Density-matrix conditions for a 12-site piece of the triangular lattice in the Hubbard model

The sites, with one orbital each, lie on a triangular grid:

       1
 2   3   4   5   6
   7       8       9
            10  11  12

The 16 nearest-neighbour bonds are 2–3–4–5–6, 10–11–12, 1–3, 1–4, 2–7, 3–7, 4–8, 5–8, 6–9, 8–10, 9–11 and 9–12. The Hamiltonian is H = −t Σ hᵢⱼ + U Σ nᵢ↑nᵢ↓, where hᵢⱼ = Σσ (c†ᵢσ cⱼσ + h.c.) hops along a bond. Here t = 1 and U = 8, so energies are in units of t.

We bound E₀, the lowest energy of this finite lattice model with 10 electrons and any spin, by minimizing ⟨H⟩ under conditions that every two-electron density matrix obeys. The dual solutions are verified in interval arithmetic.

Bounds are rounded outwards (lower ones down, upper ones up). Gaps, gains and their percentages come from the printed numbers.

The one-electron levels are −2.915, −2.366, −1.809, −1, −0.714, 0.272, 1 (twice), 1.222, 1.459, 1.851 and 2, so 10 free electrons close a shell below a gap of 0.986. The best determinant found, which breaks spin symmetry with |n↑ − n↓| up to 0.93, gives E₀ ≤ −6.431 and a Lanczos vector of spin 0 over 627,264 determinants gives E₀ ≤ −9.148, a correlation energy of 2.717.

Averaged over spin rotations and the four permutations of the sites that preserve H, the one- and two-electron density matrices have 2169 distinct entries, which fix ⟨H⟩ and are tied by ⟨Σnᵢ⟩ = 10 and ⟨c†c(Σnᵢ − 10)⟩ = 0. Condition D asks for ⟨A†A⟩ ≥ 0 for every combination A of products cc, which gives blocks of 78 singlet and 66 triplet pairs. Alone, it lets all 45 electron pairs take the ground state of two electrons with the one-body terms divided by 9. That energy is at least −0.5941 for a singlet and −0.5868 for a triplet, so E₀ ≥ 45×(−0.5941) = −26.7345. This puts 8.00 electrons in one orbital.

Q does the same for c†c†, and G for c†c less a constant, with 144 charge and 144 spin operators. T1 and T2 ask for ⟨A†A + AA†⟩ ≥ 0 with A made of ccc or of c†cc, in which three-electron terms cancel. Here their terms lie on at most two sites or on one of the 22 connected triples. Symmetry splits the blocks further.

conditions | largest block | seconds | E₀ ≥ | gap/correlation energy
DQ | 43 | 4.5 | −14.320 | 190%
DG | 74 | 7.2 | −10.832 | 62%
DQG | 74 | 9.1 | −10.503 | 50%
DQG + T1 | 89 | 7.8 | −10.064 | 34%
DQG + T2 terms within a bond | 74 | 8.3 | −10.371 | 45%
DQG + T2 terms on any two sites | 206 | 10 | −9.851 | 26%
DQG + T1 + T2 | 275 | 19 | −9.633 | 18%

The optima found violate the missing conditions by these lowest eigenvalues, for A with a unit vector of coefficients over distinct products of spin orbitals.

optimum | Q (singlet, triplet) | G (charge, spin) | T1 (spin ½, 3/2) | T2 (spin ½, 3/2)
D | −3.8, −3.8 | −14, −32 | −2.9, −1.9 | −13, −12
DQ | imposed | −0.59, −0.72 | −0.13, −0.063 | −0.70, −0.70
DG | −0.067, ≥ 0 | imposed | −0.066, −0.016 | −0.081, −0.050
DQG | imposed | imposed | −0.047, −0.014 | −0.082, −0.046
DQG + T1 | imposed | imposed | imposed | −0.048, −0.036

A most violated T2 operator at the DQG optimum has 0.4%, 75.7% and 23.9% of its weight on one, two and three sites. Of the 0.870 that T1 and T2 gain together, T1 alone brings 50% and T2 within bonds 15%. Taking one block out of DQG lowers its unrounded bound by 1.968 for D's singlets, 0.693 for G's spin block, 0.328 for Q's singlets, 0.094 for G's charge block and 0.039 for D's triplets, and by under 0.001 for Q's triplets. Some of the uncertified optimal moments compare with the symmetry-averaged trial state's as follows.

moment | DQ | DQG | all five | trial state
⟨n₁⟩ | 0.848 | 0.864 | 0.863 | 0.855
⟨n₂⟩ | 0.819 | 0.839 | 0.846 | 0.872
⟨n₃⟩ | 0.820 | 0.780 | 0.746 | 0.739
⟨n₄⟩ | 0.828 | 0.801 | 0.789 | 0.787
⟨n₅⟩ | 0.843 | 0.835 | 0.849 | 0.879
⟨n₁↑n₁↓⟩ | 0.007 | 0.017 | 0.025 | 0.031
⟨n₂↑n₂↓⟩ | 0.006 | 0.019 | 0.026 | 0.028
⟨n₃↑n₃↓⟩ | 0.005 | 0.026 | 0.036 | 0.040
⟨n₄↑n₄↓⟩ | 0.008 | 0.027 | 0.038 | 0.042
⟨n₅↑n₅↓⟩ | 0.009 | 0.023 | 0.034 | 0.040
⟨h₁₃⟩ | 0.932 | 0.788 | 0.808 | 0.865
⟨h₁₄⟩ | 1.081 | 0.819 | 0.843 | 0.920
⟨h₂₃⟩ | 0.837 | 0.754 | 0.738 | 0.665
⟨h₂₇⟩ | 1.374 | 0.986 | 0.974 | 1.012
⟨h₃₄⟩ | 0.742 | 0.686 | 0.738 | 0.789
⟨S₁·S₃⟩ | −0.498 | −0.219 | −0.209 | −0.228
⟨S₁·S₄⟩ | −0.695 | −0.261 | −0.267 | −0.311
⟨S₂·S₃⟩ | −0.348 | −0.145 | −0.122 | −0.083
⟨S₂·S₇⟩ | −1.076 | −0.403 | −0.435 | −0.520
natural occupation 4 | 1.752 | 1.396 | 1.441 | 1.524
natural occupation 5 | 1.712 | 1.351 | 1.388 | 1.482
natural occupation 6 | 0.165 | 0.543 | 0.550 | 0.486
natural occupation 7 | 0.132 | 0.345 | 0.359 | 0.367

As the electron number N varies, the first three rungs give these lower bounds.

N | best determinant | trial spin | E₀ ≤ | DQ | DG | DQG | last gap/correlation energy
6 | −9.214 | 0 | −11.009 | −12.818 | −11.378 | −11.307 | 17%
7 | −9.003 | 1/2 | −11.294 | −13.772 | −11.903 | −11.791 | 22%
8 | −8.448 | 1 | −11.059 | −14.337 | −12.016 | −11.848 | 30%
9 | −7.606 | 1/2 | −10.321 | −14.591 | −11.733 | −11.473 | 42%
10 | −6.431 | 0 | −9.148 | −14.320 | −10.832 | −10.503 | 50%
11 | −5.001 | 1/2 | −7.060 | −12.875 | −8.899 | −8.696 | 79%
12 | −3.006 | 0 | −4.231 | −9.591 | −5.668 | −5.412 | 96%